Casimir bounds for spins 1/2 on a polyhedron of 7 triangles, 2 quadrilaterals and 1 heptagon

All 10 sites have spin s = 1/2. H = Σ J Sᵢ·Sⱼ over 18 bonds:
J = 1 on the path 1–2–…–10, 1–4, 1–5, 2–4, 3–9, 4–10, 6–8, 6–10, 7–9, 8–10
Bound E₀, the lowest of its 1024 energies, by splitting H into solvable pieces.

Bounds are rounded outwards (lower ones down, upper ones up). Gaps, the slack and its shares come from the printed numbers.

If H is a sum of pieces, E₀ is at least the sum of their lowest eigenvalues. S(A) sums the spins on the sites A, so S(A)² = Σ s(s+1) + 2Σ Sᵢ·Sⱼ. Two such spins of sizes a and b, coupled to c (written a ⊗ b → c), have S(A)·S(B) = [c(c+1) − a(a+1) − b(b+1)]/2. Images are under (1 2)(3 5)(6 9).

Minimizing each bond, E₀ ≥ −18×(1/2)×(1/2 + 1) = −13.5. That would need S₄·S(1,2,3,5,10) = −5×0.75 = −3.75, below its minimum −1.75.

A star is a site with some of its neighbours. A linear program shares the couplings among stars:
  0.5 S₄·S(1,2,3,5,10) ≥ −0.5×(1/2)×(5/2 + 1) = −0.875
  0.5 S₆·S(5,7,8,10) ≥ −0.5×(1/2)×(2 + 1) = −0.75; likewise S₉·S(3,7,8,10)
  0.5 S₈·S(6,7,9,10) ≥ −0.5×(1/2)×(2 + 1) = −0.75
  0.5 S₁₀·S(4,6,8,9) ≥ −0.5×(1/2)×(2 + 1) = −0.75
  0.5 S₁·S(2,4,5) ≥ −0.5×(1/2)×(3/2 + 1) = −0.625; likewise S₂·S(1,3,4)
  0.5 S₃·S(2,4,9) ≥ −0.5×(1/2)×(3/2 + 1) = −0.625; likewise S₅·S(1,4,6)
  0.5 S₇·S(6,8,9) ≥ −0.5×(1/2)×(3/2 + 1) = −0.625
Pairs in several pieces get their full J: 2×0.5 = 1 on 1–2, 1–4, 1–5, 3–4, 3–9, 4–10, 6–7, 6–8, 6–10, 7–8, 8–10 (and pairs equivalent by symmetry). So E₀ ≥ −0.875 − 2×0.75 − 0.75 − 0.75 − 2×0.625 − 2×0.625 − 0.625 = −7. No weights do better: ⟨Sᵢ·Sⱼ⟩ = −0.75 on 1–2, 8–10; −0.25 on 1–4, 1–5, 2–3, 2–4, 4–10, 6–8, 6–10, 7–8, 8–9, 9–10; −0.5 on 3–4, 3–9, 4–5, 5–6, 6–7, 7–9 obeys all such inequalities at this energy. But it makes S(1,2,4)² = 2.25 + 2×(−0.75 − 2×0.25) = −0.25, below its minimum 0.75.

Adding triangles:
  (1/2) S₃·S(2,4,9) ≥ −(1/2)×(1/2)×(3/2 + 1) = −5/8; likewise S₅·S(1,4,6)
  (1/6) S₄·S(3,5,10) ≥ −(1/6)×(1/2)×(3/2 + 1) = −5/24
  (1/12) S₆·S(5,7,10) ≥ −(1/12)×(1/2)×(3/2 + 1) = −5/48; likewise S₉·S(3,7,10)
  (1/6) S₁·S(2,5) ≥ −(1/6)×(1/2)×(1 + 1) = −1/6; likewise S₂·S(1,3)
  (1/3) S(1,2,4)² ≥ (1/3)×(1/2)×(3/2) = 1/4
  (1/6) S(1,4,5)² ≥ (1/6)×(1/2)×(3/2) = 1/8; likewise S(2,3,4)²
  (5/12) S₆·S(5,7) ≥ −(5/12)×(1/2)×(1 + 1) = −5/12; likewise S₉·S(3,7)
  (1/4) S(6,7,8)² ≥ (1/4)×(1/2)×(3/2) = 3/16; likewise S(7,8,9)²
  (1/4) S(6,8,10)² ≥ (1/4)×(1/2)×(3/2) = 3/16; likewise S(8,9,10)²
  (5/12) S₁₀·S(4,6) ≥ −(5/12)×(1/2)×(1 + 1) = −5/12; likewise S₁₀·S(4,9)
Pairs in several pieces get their full J: 2/3 + 2×1/6 = 1 on 1–2; 2/3 + 1/3 = 1 on 1–4; 1/2 + 1/3 + 1/6 = 1 on 1–5, 3–4; 1/2 + 5/12 + 1/12 = 1 on 3–9, 6–7, 6–10; 2×5/12 + 1/6 = 1 on 4–10; 2×1/2 = 1 on 6–8, 7–8, 8–10 (and pairs equivalent by symmetry). Subtract the squares' s(s+1) terms, 5×(3/4) = 15/4. So E₀ ≥ −2×5/8 − 5/24 − 2×5/48 − 2×1/6 + 1/4 + 2×1/8 − 2×5/12 + 2×3/16 + 2×3/16 − 2×5/12 − 15/4 = −37/6. Bicliques such as S(6,9)·S(7,8,10) gain nothing.

Any state's mean energy bounds E₀ from above. A collinear state with 2, 4, 6, 9 down frustrates 1–5, 2–4, 7–8, 8–10 and gives −14×0.25 + 4×0.25 = −2.5. In a coupled state Sᵢ acts as gᵢS(A) (projection theorem), with g = 1 at first. Joining A to B adds the energy K times the product S(A)·S(B), where K = Σ J gᵢgⱼ over the bonds between them:
  Align S(4,6) to 1: g = 1/2.
  Align S(7,10) to 1: g = 1/2.
  S₁ with S₂, 1/2 ⊗ 1/2 → 0: product (0 − 0.75 − 0.75)/2 = −0.75, K = 1, energy −0.75.
  S(7,10) with S₈, 1 ⊗ 1/2 → 1/2: product (0.75 − 2 − 0.75)/2 = −1, K = 2×1×(1/2) = 1, energy −1; g scales by (2 − 1)/0.75 = 4/3 and −1/3.
  S₃ with S(7,8,10), 1/2 ⊗ 1/2 → 1: product (2 − 0.75 − 0.75)/2 = 0.25, K = 0, energy 0; g scales by 1/2 and 1/2.
  S(4,6) with S₅, 1 ⊗ 1/2 → 1/2: product (0.75 − 2 − 0.75)/2 = −1, K = 2×1×(1/2) = 1, energy −1; g scales by (2 − 1)/0.75 = 4/3 and −1/3.
  S(3,7,8,10) with S₉, 1 ⊗ 1/2 → 1/2: product (0.75 − 2 − 0.75)/2 = −1, K = 1×(1/2) + 2×1×(1/3) + 1×(−1/6) = 1, energy −1; g scales by (2 − 1)/0.75 = 4/3 and −1/3.
  S(3,7,8,9,10) with S(4,5,6), 1/2 ⊗ 1/2 → 0: product (0 − 0.75 − 0.75)/2 = −0.75, K = 1×(2/3)×(2/3) + 3×1×(4/9)×(2/3) + 1×(−2/9)×(2/3) = 32/27, energy −8/9.
So E₀ ≤ −0.75 − 3×1 − 8/9 = −167/36, with S = 0.

method | certified E₀ | relative gap to −4.9598
18 bonds | ≥ −13.5000 | 172%
+ 90 stars | ≥ −7.0000 | 41%
+ 7 triangles | ≥ −6.1667 | 24%
+ 11 bicliques | ≥ −6.1667 | 24%
+ mixtures of S(A)², S(B)², S(A)·S(B) (0.5 s) | ≥ −5.2315 | 5.5%
SDP, ⟨O†O⟩ ≥ 0 for O linear in the spins (27 moments, <0.1 s) | ≥ −8.2633 | 67%
SDP, O quadratic (357 moments, 0.1 s) | ≥ −4.9999 | 0.81%
collinear | ≤ −2.5000 | 50%
coupled | ≤ −4.6388 | 6.5%
diagonalization (blocks ≤ 90, <0.1 s) | −4.9599 to −4.9598 | 0

Uncertified ⟨Sᵢ·Sⱼ⟩, averaged over images, in the ground state (coupled state in brackets): −0.672 (−0.750) on 1–2, −0.031 (0.000) on 1–4, −0.152 (0.000) on 1–5, −0.370 (−0.417) on 3–4, −0.523 (−0.500) on 3–9, −0.358 (−0.222) on 4–10, −0.240 (−0.278) on 6–7, 0.159 (0.139) on 6–8, −0.322 (−0.278) on 6–10, −0.600 (−0.500) on 7–8, −0.370 (−0.500) on 8–10. The last split's slack, −4.9598 + 6.1667 = 1.2069, divides among its pieces by how far their means in that state (from unrounded correlations) exceed their minima:
piece | mean | minimum | share with images
(5/12) S₁₀·S(4,6) | −0.284 | −5/12 | 22%
0.25 S(6,8,10)² | 0.296 | 0.1875 | 18%
0.5 S₃·S(2,4,9) | −0.523 | −0.625 | 17%
(5/12) S₆·S(5,7) | −0.318 | −5/12 | 16%
(1/6) S(1,4,5)² | 0.191 | 0.125 | 11%
0.25 S(6,7,8)² | 0.222 | 0.1875 | 6%
(1/6) S₁·S(2,5) | −0.137 | −1/6 | 5%
(1/12) S₆·S(5,7,10) | −0.091 | −5/48 | 2%
(1/6) S₄·S(3,5,10) | −0.183 | −5/24 | 2%
(1/3) S(1,2,4)² | 0.261 | 0.25 | 1%

Diagonalization finds S = 0 for the ground state. It puts other total spins, led by 1, above −4.5790, so at least 0.3808 higher.